Quantum energy of scalar vibrations on the square-centred square–octagon lattice with two types of bond at T = 1/4

The infinite square-centred square–octagon lattice has sites A to E in each cell (r₁,r₂). With a bare letter meaning cell 0, the bonds of type 1 are the translates of A–C, A–E(0,−1), B–C, B–D(−1,0), C–D and C–E; those of type 2 are the translates of A–B, A–D, B–E and D–E. Each site has one displacement u, with mass 1 on A, B, D, E and 2 on C and a pinning energy (1/2)u². Bonds have energy ½κ(u − u′)², with κ = 1 on type 1 and 2 on type 2. With ħ and Boltzmann's constant 1, bound W, the excess of the quantum over the classical mean energy per mode.

Bounds are rounded outwards (lower ones down, upper ones up), and the gaps between them come from the printed numbers.

W is the mean of g = T(y coth y − 1), y = 2√x, over the eigenvalues x = ω² of D, the matrix of force constants with each row divided by the mass of its site. As a sum of 2Tx/(x + ν²) over Matsubara frequencies ν, g(x) has derivatives of alternating sign. The absolute entries of D map the site weights (2, 2, 1, 2, 2) to (25, 25, 13/2, 25, 25), at most 25/2 times as much, so x ≤ 25/2, and pinning gives x ≥ 1/2.

Each of the four sites A, B, D and E has two springs of 2 to mass 1, one spring of 1 to mass 2 and one spring of 1 to mass 1, so Dᵢᵢ = 7 and (D²)ᵢᵢ = 7² + 2×4 + 1/2 + 1 = 117/2.
Site C has four springs of 1 to mass 1, so Dᵢᵢ = 5/2 and (D²)ᵢᵢ = (5/2)² + 4×1/2 = 33/4.

For k = 0, 1, …, the moments mₖ = ⟨xᵏ⟩ begin 1, 61/10, 969/20, 17413/40, 67421/16, 6862381/160, 144606297/320, 3120457877/640. The means of (25/2 − x)xᵏ begin 32/5, 139/5, 1703/10, 4911/4, 391311/40, 6738307/80. Those of (x − 1/2)xᵏ begin 28/5, 227/5, 4111/10, 79923/20, 1631319/40, 34435979/80, and with both factors 123/5, 782/5, 5713/5, 91689/10.

A Gauss, Radau or Lobatto rule replaces the spectrum by a few weighted nodes with the same moments up to order K, fixing none, one or both ends of x's range as nodes. The others are the roots of a polynomial that is orthogonal under the weight which vanishes at those ends. The rule integrates a Hermite interpolant of g, whose remainder has one sign, so rules with a node at 1/2 give lower bounds and the others upper bounds.
K = 1: Lobatto gives (8/15) g(1/2) + (7/15) g(25/2) ≈ 0.079 + 0.708, so W ≥ 0.787.
   Gauss gives g(61/10), so W ≤ 0.986.
K = 2: Radau gives (281/1065) g(1/2) + (784/1065) g(227/28) ≈ 0.039 + 0.864, so W ≥ 0.903.
   Radau gives 0.7847 g(139/32) + (281/1305) g(25/2) ≈ 0.622 + 0.327, so W ≤ 0.949.
K = 3: Lobatto gives 0.1834 g(1/2) + 0.6837 g(782/123) + 0.1329 g(25/2) ≈ 0.0271 + 0.6911 + 0.2017, so W ≥ 0.919.
   Gauss, from the roots of 562x² − 6989x + 15404, gives 0.5176 g(2.863) + 0.4824 g(9.573) ≈ 0.310 + 0.626, so W ≤ 0.936.
K = 4: Radau, from the roots of 482x² − 7429x + 24844, gives (288/2125) g(1/2) + 0.54465 g(4.9054) + 0.319820 g(10.5074) ≈ 0.02005 + 0.46716 + 0.43840, so W ≥ 0.9256.
   Radau, from the roots of 15854x² − 156163x + 256468, gives 0.37000 g(2.0827) + 0.5379 g(7.767) + 0.092117 g(25/2) ≈ 0.17615 + 0.61509 + 0.13981, so W ≤ 0.9311.
K = 5: Lobatto, from the roots of 36470x² − 468523x + 1284812, gives 0.1108 g(1/2) + 0.4268 g(3.968) + 0.39457 g(8.8792) + 0.06781 g(25/2) ≈ 0.0164 + 0.3187 + 0.4892 + 0.1029, so W ≥ 0.9272.
   Gauss, from the roots of 36000x³ − 679762x² + 3462389x − 3857804, gives 0.2686 g(1.544) + 0.50234 g(6.272) + 0.22904 g(11.066) ≈ 0.1021 + 0.5035 + 0.3237, so W ≤ 0.9293.

Gaps are relative to the last row's midpoint, W ≈ 0.929, and some odd K are skipped.
K | W ≥ | W ≤ | gap/W
6 | 0.92834 | 0.92898 | 0.069%
7 | 0.92854 | 0.92879 | 0.027%
8 | 0.928695 | 0.928759 | 0.0069%
10 | 0.9287417 | 0.9287476 | 0.00064%
12 | 0.92874450 | 0.92874533 | 8.9×10⁻⁵%
These rules and 20 exact moments took 0.1 s. The Wigner–Kirkwood series begins 61/30 − 323/75 + 69652/4725 − 269684/4725 ≈ −44.61, with growing terms. At K = 8, knowing only x ≤ 25 gives W ≤ 0.928771, and having no ceiling W ≤ 0.928783, which multiply the gap by 1.2 and 1.4. A floor of 0 in place of 1/2 gives W ≥ 0.928671, which multiplies it by 1.4.

Taking diagonal elements on A alone, with moments 1, 7, 117/2, 2145/4, 41877/8, 855521/16, …, bounds its kinetic energy per coordinate: 0.64101968 ≤ ⟨p²/2m⟩ ≤ 0.64102000, where classically it is 1/8.